Spectral gap of a quantum graph with 13 vertices and 18 wires

The wires are AB, AC, AD, BJ, BK, CE, CL, DH, DI, EF, EK, FG, FI, GH, GM, HJ, IK, JK of length 1. The Hamiltonian is −d²/dx², with ψ continuous and outgoing slopes that add up to zero at each vertex, so λ₁ = 0. Bound the gap λ₂. Does deleting a wire raise it or lower it?

Bounds are rounded outwards (lower ones down, upper ones up). Percentages and ratios come from the printed bounds.

Cutting CL or GM disconnects the graph, so rearrangement compares it only with an interval of the same length 18 (Nicaise): λ₂ ≥ π²/324 ≥ 0.0304.

From above, take ψ linear on each wire, with A = −4, B = −2, C = −8, D = 1, E = −3, F = 3, G = 9, H = 4, I = 1, J = 0, K = −1, L = −11, M = 12.

wire | ℓ | ∫ψ′² | ∫ψ | ∫ψ²
AB | 1 | 4 | −3 | 28/3
AC | 1 | 16 | −6 | 112/3
AD | 1 | 25 | −3/2 | 13/3
BJ | 1 | 4 | −1 | 4/3
BK | 1 | 1 | −3/2 | 7/3
CE | 1 | 25 | −11/2 | 97/3
CL | 1 | 9 | −19/2 | 91
DH | 1 | 9 | 5/2 | 7
DI | 1 | 0 | 1 | 1
EF | 1 | 36 | 0 | 3
EK | 1 | 4 | −2 | 13/3
FG | 1 | 36 | 6 | 39
FI | 1 | 4 | 2 | 13/3
GH | 1 | 25 | 13/2 | 133/3
GM | 1 | 9 | 21/2 | 111
HJ | 1 | 16 | 2 | 16/3
IK | 1 | 4 | 0 | 1/3
JK | 1 | 1 | −1/2 | 1/3
all | 18 | 228 | 0 | 398

Its mean is zero, so λ₂ ≤ 228/398 = 114/199 ≤ 0.5729.

On all such functions, ∫ψ′² − 0.54∫ψ² has the diagonal (2.46, 2.46, 2.46, 2.46, 2.46, 2.46, 2.46, 2.46, 2.46, 2.46, 3.28, 0.82, 0.82) and the off-diagonals −1.09 for ℓ = 1. Of its pivots 2.46, 1.98, 1.86, 1.66, 1.75, 1.78, 1.79, 0.930, −1.39, 3.83, 6.87, 0.243, 0.068, one is negative, so these functions' gap exceeds 0.54. The rest of a general ψ vanishes at the vertices, adds its energy without a cross term, and costs at least π². By Cauchy–Schwarz, 1/λ₂ ≤ 1/0.54 + 1/π², so λ₂ ≥ 0.5119. Dividing the wires into equal elements, the same two arguments give:

length | nodes | lower | upper | width/upper | time
1 | 13 | 0.535 | 0.566 | 5.5% | 1 ms
1/2 | 31 | 0.5397 | 0.5473 | 1.4% | 2 ms
1/4 | 67 | 0.5408 | 0.5427 | 0.35% | 3 ms
1/8 | 139 | 0.54106 | 0.54154 | 0.089% | 10 ms

On a wire of length ℓ, a solution of energy k² is fixed by its end values, which allows an exact count. The number of levels below k² is Σ⌊kℓ/π⌋ plus the number of negative Gaussian pivots of the vertex matrix with diagonal Σ cot kℓ and off-diagonals −1/sin kℓ.

Here every kℓ is below π, so only the pivots count.

k | pivots, A to M | count
0.73563 | 3.31, 2.64, 2.47, 2.19, 2.30, 2.35, 2.37, 1.10, −3.04, 4.42, 8.45, 0.285, 3.1×10⁻⁶ | 1
0.73564 | 3.31, 2.64, 2.47, 2.19, 2.30, 2.35, 2.37, 1.10, −3.04, 4.42, 8.45, 0.285, −6.0×10⁻⁵ | 2

The count alone gives 0.541151 ≤ λ₂ ≤ 0.541167, and its lower bound is 18 times the first one.

Deleting a wire removes both a connection and some length. The same count is repeated for each wire that lies on a loop.

deleted | trial ψ at its vertices | new λ₂ ≥ | new λ₂ ≤ | change of midpoint
EF | −3, 3 | 0.37592 | 0.37593 | −31%
FG | 3, 9 | 0.34770 | 0.34771 | −36%
AD | −4, 1 | 0.40544 | 0.40545 | −25%
CE | −8, −3 | 0.34695 | 0.34696 | −36%
GH | 9, 4 | 0.35668 | 0.35669 | −34%
AC | −4, −8 | 0.37314 | 0.37316 | −31%
HJ | 4, 0 | 0.41983 | 0.41985 | −22%
DH | 1, 4 | 0.44957 | 0.44958 | −17%
AB | −4, −2 | 0.48232 | 0.48233 | −11%
BJ | −2, 0 | 0.50227 | 0.50228 | −7.2%
EK | −3, −1 | 0.49287 | 0.49288 | −8.9%
FI | 3, 1 | 0.50049 | 0.50050 | −7.5%
IK | 1, −1 | 0.50032 | 0.50033 | −7.5%
BK | −2, −1 | 0.53702 | 0.53703 | −0.76%
JK | 0, −1 | 0.52630 | 0.52632 | −2.7%
DI | 1, 1 | 0.53683 | 0.53684 | −0.80%

Among these, the largest fall is 36%, for CE.